Sturmian bounds for BeHe₂H₂⁹⁺ as a piece of the face-centred cubic lattice

Nuclei 1–5, of charges 1, 2, 2, 1, 4, are fixed at (0,0,1), (0,1,0), (0,1,2), (1,1,1) and (2,2,1), in units of 0.6/√2. An electron in ℝ³, at distances r₁, …, r₅ from them, has H = −½Δ − 1/r₁ − 2/r₂ − 2/r₃ − 1/r₄ − 4/r₅ in atomic units. We enclose its ground energy E.

Bounds are rounded outwards (lower ones down, upper ones up), and the ratios Mv/v up for E's lower bound and down for its upper one. Gaps and percentages of −E come from the printed bounds.

The point group Cs makes the sites within {2,3} equivalent. The table gives the distances Rᵢⱼ, the potential of the other charges Zⱼ, and ⟨H⟩ (rounded up) in each nucleus's own 1s orbital. Distances, overlaps and matrices are shown rounded, but used unrounded.
site | to 1 | to 2 | to 3 | to 4 | to 5 | Σ Zⱼ/Rᵢⱼ | 1s energy
1 | 0 | 0.6 | 0.6 | 0.6 | 1.2 | 11.7 | −7.48
2 | 0.6 | 0 | 0.849 | 0.6 | 1.04 | 9.54 | −10.4
4 | 0.6 | 0.6 | 0.6 | 0 | 0.6 | 15.0 | −8.27
5 | 1.2 | 1.04 | 1.04 | 0.6 | 0 | 6.35 | −14.2
Site 5 gives E ≤ −14.2, and merging all 10 units of charge gives E ≥ −50.

In the inner product of −½Δ + k²/2, k/rᵢ = Σₙ Pᵢₙ/n, where Pᵢₙ projects on the n² Sturmians of shell n about site i (hydrogen orbitals, all with exponent k). So H ≥ −k²/2 exactly when K = Σ ZᵢPᵢₙ/n is at most k (Birman–Schwinger). Past shell N, replacing 1/n by 1/(N+1) raises K and gives a lower bound on E, while replacing it by 0 gives an upper bound. As Σₙ Pᵢₙ = 1, either leaves a finite matrix.

For N = 1, K ≤ 5 + ½Σ ZᵢPᵢ₁, and that sum's nonzero eigenvalues are those of Mᵢⱼ = S(Rᵢⱼ)Zⱼ, with the overlap S(R) = (1+kR)e^(−kR). For a positive v, the top one lies between the least and greatest (Mv)ᵢ/vᵢ (Collatz–Wielandt). At k = 7.1, S(0.6) = 0.074, S(0.849) = 0.017, S(1.04) = 0.0052 and S(1.2) = 0.0019. Here are M, with its columns summed over equivalent sites, and a v:
M | 1 | 2,3 | 4 | 5 | v | Mv/v
1 | 1 | 0.297 | 0.074 | 0.008 | 1 | 1.380
2 | 0.074 | 2.034 | 0.074 | 0.021 | 1 | 2.204
4 | 0.074 | 0.297 | 1 | 0.297 | 1 | 1.669
5 | 0.002 | 0.021 | 0.074 | 4 | 1 | 4.098
So K ≤ 5 + 4.098/2 ≤ 7.1, and E ≥ −25.205.
For the upper bound, K ≥ Σ ZᵢPᵢ₁. At k = 4.1, S(0.6) = 0.296, S(0.849) = 0.138, S(1.04) = 0.074 and S(1.2) = 0.043. Here are M, with its columns summed over equivalent sites, and a v:
M | 1 | 2,3 | 4 | 5 | v | Mv/v
1 | 1 | 1.182 | 0.296 | 0.173 | 0 | –
2 | 0.296 | 2.276 | 0.296 | 0.297 | 1 | 4.352
4 | 0.296 | 1.182 | 1 | 1.182 | 2 | 4.547
5 | 0.043 | 0.297 | 0.296 | 4 | 5 | 4.177
So K reaches 4.177 ≥ 4.1, and E ≤ −8.405.

More shells, with k tuned, give these bounds in interval arithmetic. Only functions invariant under Cs are needed, as the ground state is positive.
N | functions | tail 10/(N+1) | lower | upper | gap/(−E) | time
1 | 4 | 5 | −24.6 | −8.8 | 107% | 20 ms
2 | 17 | 10/3 | −18.4 | −11.1 | 49% | 10 ms
3 | 44 | 5/2 | −16.2 | −13.2 | 20% | 20 ms
4 | 90 | 2 | −15.5 | −14.1 | 9.5% | 20 ms
6 | 259 | 10/7 | −15.06 | −14.57 | 3.3% | 60 ms
8 | 564 | 10/9 | −14.96 | −14.71 | 1.7% | 0.2 s
12 | 1742 | 10/13 | −14.893 | −14.807 | 0.58% | 3.0 s
From N = 8 to 12 the gap falls like N^−2.6. The upper bound passes site 5's −14.2 by N = 6. An uncertified Ritz calculation in 287 Gaussians gives −14.859.

A cut only misprices the weight beyond it. Here, uncertified, are the N = 12 trial state's weights ⟨Pᵢₙ⟩ in percent, the Gaussians' ⟨1/rᵢ⟩ = −∂E/∂Zᵢ, and the same derivative of the N = 2 lower bound.
site | n=1 | 2 | 3 | 4 | 5 | 6 | n>6 | ⟨1/rᵢ⟩ | at N=2
1 | 2.5 | 10.8 | 20.9 | 22.8 | 16.0 | 7.5 | 19.5 | 1.06 | 1.94
2 | 4.5 | 14.0 | 26.1 | 24.1 | 11.0 | 5.7 | 14.6 | 1.21 | 1.95
4 | 23.2 | 36.5 | 22.9 | 6.9 | 3.6 | 1.7 | 5.2 | 2.05 | 2.23
5 | 75.1 | 15.7 | 6.2 | 2.3 | 0.4 | 0.1 | 0.2 | 3.45 | 5.75
So ⟨−½Δ⟩ ≈ −14.86 + 1.06 + 4×1.21 + 2.05 + 4×3.45 ≈ 6.9. Cutting only some sites from 8 shells to 2 drops the lower bound from −14.96 to −17.01 for {2,3} (14% of −E), −15.42 for {1} (3.1%), −15.09 for {4} (0.88%) and −15.02 for {5} (0.41%).

Multiplying every length by t, at N = 8, with the nuclear repulsion U ≥ 45.11/t:
t | E | gap/(−E) | E + U at least
0.25 | [−31.432, −31.403] | 0.092% | 149
0.5 | [−22.186, −22.130] | 0.25% | 68.0
0.75 | [−17.55, −17.42] | 0.75% | 42.5
1 | [−14.96, −14.71] | 1.7% | 30.1
1.25 | [−13.48, −13.05] | 3.3% | 22.6
1.5 | [−12.61, −11.96] | 5.4% | 17.4
2 | [−11.7, −10.5] | 11% | 10.8
E rises with t (Lieb–Simon), so each row's lower bound holds out to the next, starting from −50 at t = 0. That keeps E + U above Be³⁺'s −8 for all t ≤ 2.